A sum of squares for a multi-spin Ising model in a transverse field on an infinite chain with bonds up to third neighbours

Each site has a spin ½ with Pauli matrices X, Y, Z, and a string is a product of these. H is the sum of h over all shifts of the site numbers. Enclose the ground-state energy per site, e₀, for
  (a) h = 3Z₁Z₂Z₃ + 3Z₁Z₂Z₄ + 3Z₁Z₃Z₄ − 2X₁
  (b) h = −2Z₁Z₂Z₃ − 3Z₁Z₂Z₄ − 2Z₁Z₃Z₄ − X₁
  (c) h = Z₁Z₂Z₃ + 2Z₁Z₂Z₄ + Z₁Z₃Z₄ − 2X₁

Bounds are rounded outwards (lower ones down, upper ones up). Unless stated otherwise, percentages come from the rounded numbers as printed.

(a) Giving each term its own lowest eigenvalue, e₀ ≥ −11. The aim is to write the energy as a constant plus squares A†A, whose means cannot be negative. H is unchanged by shifts. Average the ground state over them, and write ≃ between operators that then have equal means. In A†A, two strings with real coefficients leave a cross term only if they commute, and a relative factor i reverses that. Take
  A₁ = 9 + 6Z₁Z₂Z₄ + 6Z₁Z₃Z₄ − 4Z₁ − iY₃ − 2iZ₁Z₃Y₄
    A₁†A₁ = 174 + 108Z₁Z₂Z₄ + 108Z₁Z₃Z₄ − 72Z₁ + 72Z₂Z₃ − 48Z₂Z₄ − 24Z₂Z₃X₄ − 48Z₃Z₄ − 12Z₁X₃Z₄ − 24X₄ ≃ 174 + 108Z₁Z₂Z₄ + 108Z₁Z₃Z₄ − 72Z₁ + 24Z₁Z₂ − 48Z₁Z₃ − 24Z₁Z₂X₃ − 12Z₁X₃Z₄ − 24X₁
  A₂ = 2 + Z₁Z₃Z₄ − 6X₃ + 2iY₃ + 4iZ₂Y₃Z₄
    A₂†A₂ = 61 + 4Z₁Z₃Z₄ − 24X₃ + 4Z₁X₃Z₄ + 8Z₁Z₂X₃ + 24Z₃ + 48Z₂Z₃Z₄ + 16Z₂Z₄ ≃ 61 + 4Z₁Z₃Z₄ − 24X₁ + 4Z₁X₃Z₄ + 8Z₁Z₂X₃ + 24Z₁ + 48Z₁Z₂Z₃ + 16Z₁Z₃
Let W = A₁†A₁ + 3A₂†A₂, and compare it with the energy term by term:
operator | coefficient in W | in 48h
Z₁Z₂Z₃ | 3·48 = 144 | 144
Z₁Z₂Z₄ | 108 | 144
Z₁Z₃Z₄ | 108 + 3·4 = 120 | 144
X₁ | −24 + 3·(−24) = −96 | −96
Z₁ | −72 + 3·24 = 0 | 0
Z₁Z₂ | 24 | 0
Z₁Z₃ | −48 + 3·16 = 0 | 0
Z₁Z₂X₃ | −24 + 3·8 = 0 | 0
Z₁X₃Z₄ | −12 + 3·4 = 0 | 0
1 | 174 + 3·61 = 357 | 0
So 48h ≃ W − 357 + 36Z₁Z₂Z₄ + 24Z₁Z₃Z₄ − 24Z₁Z₂. As ⟨W⟩ ≥ 0 and no string's mean exceeds 1 in size, e₀ ≥ (−357 − 36 − 24 − 24)/48 = −147/16 = −9.1875.

For an upper bound, take the uniform mixture with Z₁Z₂Z₃ = Z₁Z₂Z₄ = −1, repeated every two sites. Only products of the fixed strings have nonzero means, so ⟨Z₁Z₃Z₄⟩ = ⟨Z₂Z₃Z₄⟩ = ⟨Z₂Z₃Z₅⟩ = ⟨Z₂Z₄Z₅⟩ = −1, ⟨X₁⟩ = ⟨X₂⟩ = 0. The terms of h and of its shift by 1 give e₀ ≤ [3·(−1) + 3·(−1) + 3·(−1) + 3·(−1) + 3·(−1) + 3·(−1)]/2 = −9.

Hence −9.1875 ≤ e₀ ≤ −9, a gap of 2.1% of the trial energy's depth below the spectrum's mean (at 0). A ring of 12 sites gives −9.074 (uncertified). Of the unrounded lower bound's slack in that ring, in shares rounded to add up, the squares in turn hold 60%, 28%, and the leftover terms 12%.

(b) Term by term, e₀ ≥ −8. Average as before. Take
  A₁ = 6 − 3Z₂Z₃Z₅ − 2Z₂Z₄Z₅ − X₂ − Z₁Z₂
    A₁² = 51 − 36Z₂Z₃Z₅ − 24Z₂Z₄Z₅ − 12X₂ − 12Z₁Z₂ + 12Z₃Z₄ + 6Z₁Z₃Z₅ + 4Z₁Z₄Z₅ ≃ 51 − 36Z₁Z₂Z₄ − 24Z₁Z₃Z₄ − 12X₁ + 6Z₁Z₃Z₅ + 4Z₁Z₄Z₅
Let W = A₁²:
operator | in W | in 12h
Z₁Z₂Z₃ | 0 | −24
Z₁Z₂Z₄ | −36 | −36
Z₁Z₃Z₄ | −24 | −24
X₁ | −12 | −12
Z₁Z₃Z₅ | 6 | 0
Z₁Z₄Z₅ | 4 | 0
1 | 51 | 0
So 12h ≃ W − 51 − 24Z₁Z₂Z₃ − 6Z₁Z₃Z₅ − 4Z₁Z₄Z₅. Thus e₀ ≥ (−51 − 24 − 6 − 4)/12 = −85/12 ≥ −7.0834.

For an upper bound, take the state (unnormalized, with Z = 1 on ↑), repeated every two sites:
  |↑↑⟩ on sites 1 and 4, with ⟨X₁⟩ = ⟨X₄⟩ = 0, ⟨Z₁⟩ = ⟨Z₄⟩ = ⟨Z₁Z₄⟩ = 1
A term's mean is the product of its parts' means in the blocks. The terms of h and of its shift by 1 give e₀ ≤ [−2 − 3 − 2 − 2 − 3 − 2]/2 = −7.

Hence −7.0834 ≤ e₀ ≤ −7, a gap of 1.2% of the trial energy's depth below the spectrum's mean (at 0). A ring of 12 sites gives −7.024.

(c) Term by term, e₀ ≥ −6. Average as before. Take
  A₁ = 9 + 2Z₁Z₂Z₃ + 4Z₁Z₂Z₄ + Z₁Z₃Z₄ − 2X₁ − 2X₂ − Z₁Z₂
    A₁² = 111 + 36Z₁Z₂Z₃ + 72Z₁Z₂Z₄ + 18Z₁Z₃Z₄ − 36X₁ − 36X₂ − 18Z₁Z₂ + 16Z₃Z₄ + 4Z₂Z₄ − 4Z₃ + 8Z₂Z₃ − 8Z₄ − 4Z₁X₂Z₃Z₄ − 2Z₂Z₃Z₄ + 8X₁X₂ ≃ 111 + 34Z₁Z₂Z₃ + 72Z₁Z₂Z₄ + 18Z₁Z₃Z₄ − 72X₁ + 6Z₁Z₂ + 4Z₁Z₃ − 12Z₁ − 4Z₁X₂Z₃Z₄ + 8X₁X₂
  A₂ = Z₁Z₃Z₄ + 5X₂ − 2X₃ − 3iY₂ − 2iY₂Z₄Z₅
    A₂†A₂ = 43 + 10Z₁X₂Z₃Z₄ − 20X₂X₃ + 30Z₂ + 20Z₂Z₄Z₅ + 12Z₄Z₅ ≃ 43 + 10Z₁X₂Z₃Z₄ − 20X₁X₂ + 30Z₁ + 20Z₁Z₃Z₄ + 12Z₁Z₂
Let W = 5A₁² + 2A₂†A₂:
operator | in W | in 180h
Z₁Z₂Z₃ | 5·34 = 170 | 180
Z₁Z₂Z₄ | 5·72 = 360 | 360
Z₁Z₃Z₄ | 5·18 + 2·20 = 130 | 180
X₁ | 5·(−72) = −360 | −360
Z₁Z₂ | 5·6 + 2·12 = 54 | 0
Z₁Z₃ | 5·4 = 20 | 0
Z₁ | 5·(−12) + 2·30 = 0 | 0
Z₁X₂Z₃Z₄ | 5·(−4) + 2·10 = 0 | 0
X₁X₂ | 5·8 + 2·(−20) = 0 | 0
1 | 5·111 + 2·43 = 641 | 0
So 180h ≃ W − 641 + 10Z₁Z₂Z₃ + 50Z₁Z₃Z₄ − 54Z₁Z₂ − 20Z₁Z₃. Thus e₀ ≥ (−641 − 10 − 50 − 54 − 20)/180 = −155/36 ≥ −4.3056.

For an upper bound, take the state, repeated every two sites:
  |↑↓⟩ + |↓↑⟩ + 7|↓↓⟩ on sites 1 and 4, with ⟨X₁⟩ = ⟨X₄⟩ = 14/51, ⟨Z₁⟩ = ⟨Z₄⟩ = −49/51, ⟨Z₁Z₄⟩ = 47/51
The terms of h and of its shift by 1 give e₀ ≤ [(−49/51)·(−49/51)·(−49/51) + 2·(47/51)·(−49/51) + (47/51)·(−49/51) − 2·(14/51) + (−49/51)·(−49/51)·(−49/51) + 2·(−49/51)·(−49/51)·(−49/51) + (−49/51)·(−49/51)·(−49/51) − 2·(14/51)]/2 ≤ −4.0944.

Hence −4.3056 ≤ e₀ ≤ −4.0944, a gap of 5.2% of the trial energy's depth below the spectrum's mean (at 0). A ring of 12 sites gives −4.169. The squares hold 51%, 29%, and the leftover terms 20%.